Relaxation rate of a birth–death process with stimulated and spontaneous emission

A count n = 0, 1, 2, … rises by one at rate b(n) = 0.2n(n − 1) + 0.5(n + 1) (pairwise autocatalysis + stimulated and spontaneous emission) and falls by one at rate d(n) = 0.5n(n − 1) + 12 min(n, 1) (pairwise competition + service). Bound the generator's gap Δ, with no cut-off on n.

Bounds are rounded outwards (lower ones down, upper ones up), and the constant B in Hardy's inequality is rounded up. Percentages come from the printed bounds.

For any observable f, the differences f(n+1) − f(n) decay under a tridiagonal matrix whose row n is −d(n), a(n) = b(n) + d(n+1), −b(n+1). Constants drop out, so its lowest level is Δ. A positive trial vector with successive ratios v(n) gives Chen's Barta-type bound Δ ≥ inf κ(n), κ = a(n) − d(n)/v(n−1) − b(n+1)v(n).
With v = 1, κ = 0.6n − 0.5 for n ≥ 1, and runs 11.5, 0.1, 0.7, 1.3, 1.9, 2.5, …. Its least value is at n = 1, so Δ ≥ 1/10.
With v = 2, κ = 0.05n² − 0.35n + 4.5 for n ≥ 1, and runs 10.5, 4.2, 4, 3.9, 3.9, 4, …. Its least value is at n = 3, so Δ ≥ 39/10.

From π(n+1)/π(n) = b(n)/d(n+1), the equilibrium π runs 0.9566, 0.0399, 0.0031, …, with median 0. Hardy's inequality gives Δ ≥ 1/(4B), where B is the largest product of a tail's probability and the resistance Σ1/(πb) between it and the median. From the unrounded π, the largest is 0.003544 × 27.18 for n ≥ 2. So Δ ≥ 1/(4 × 0.0964) ≥ 2.59.

To force κ ≥ x, take p(n) = b(n+1)v(n) from the pivots p(n) = a(n) − x − b(n)d(n)/p(n−1):
n | b | d | a | p at x = 6.1, rounded down | at 6.2, up
0 | 0.5 | 0 | 12.5 | 6.4 | 6.3
1 | 1 | 12 | 14 | 6.02 | 5.9
2 | 1.9 | 13 | 16.9 | 6.69 | 6.52
3 | 3.2 | 15 | 21.2 | 7.92 | 7.64
4 | 4.9 | 18 | 26.9 | 9.66 | 9.16
5 | 7 | 22 | 34 | 11.9 | 11
6 | 9.5 | 27 | 42.5 | 14.8 | 13
7 | 12.4 | 33 | 52.4 | 18.6 | 14.8
8 | 15.7 | 40 | 63.7 | 23.8 | 15.1
9 | 19.4 | 48 | 76.4 | – | 8.54
10 | 23.5 | 57 | 90.5 | – | −72.5
As p(8) ≥ (6/5)b(9), continue with v = 6/5. Then κ(9 + j) − 6.1 ≥ (13j² + 347j + 630)/300 ≥ 0, so Δ ≥ 6.1. The pivot −72.5 shows that a finite block has a level at or below 6.2, so Δ ≤ 6.2.

The same two tests, with x optimized:
pivots kept | tail v | Δ ≥ | Δ ≤ | width over the best upper bound | seconds
3 | 7/4 | 4.05 | 8.29 | 69% | 0.03
5 | 3/2 | 5.08 | 6.96 | 31% | 0.02
8 | 10/9 | 6.142 | 6.32 | 2.9% | 0.03
11 | 51/50 | 6.1569 | 6.181 | 0.39% | 0.03
14 | 1 | 6.15814 | 6.1608 | 0.043% | 0.03
16 | 1 | 6.15827 | 6.15882 | 0.0089% | 0.03
19 | 1 | 6.15830 | 6.15836 | <0.001% | 0.02

So 6.15830 ≤ Δ ≤ 6.15836, a width of under 0.001% of the upper bound. Hardy reaches 42% of that bound, and v = 2 reaches 63%. The test function n has ⟨b⟩/Var n ≈ 0.526/0.0551, about 1.55 times that bound (uncertified).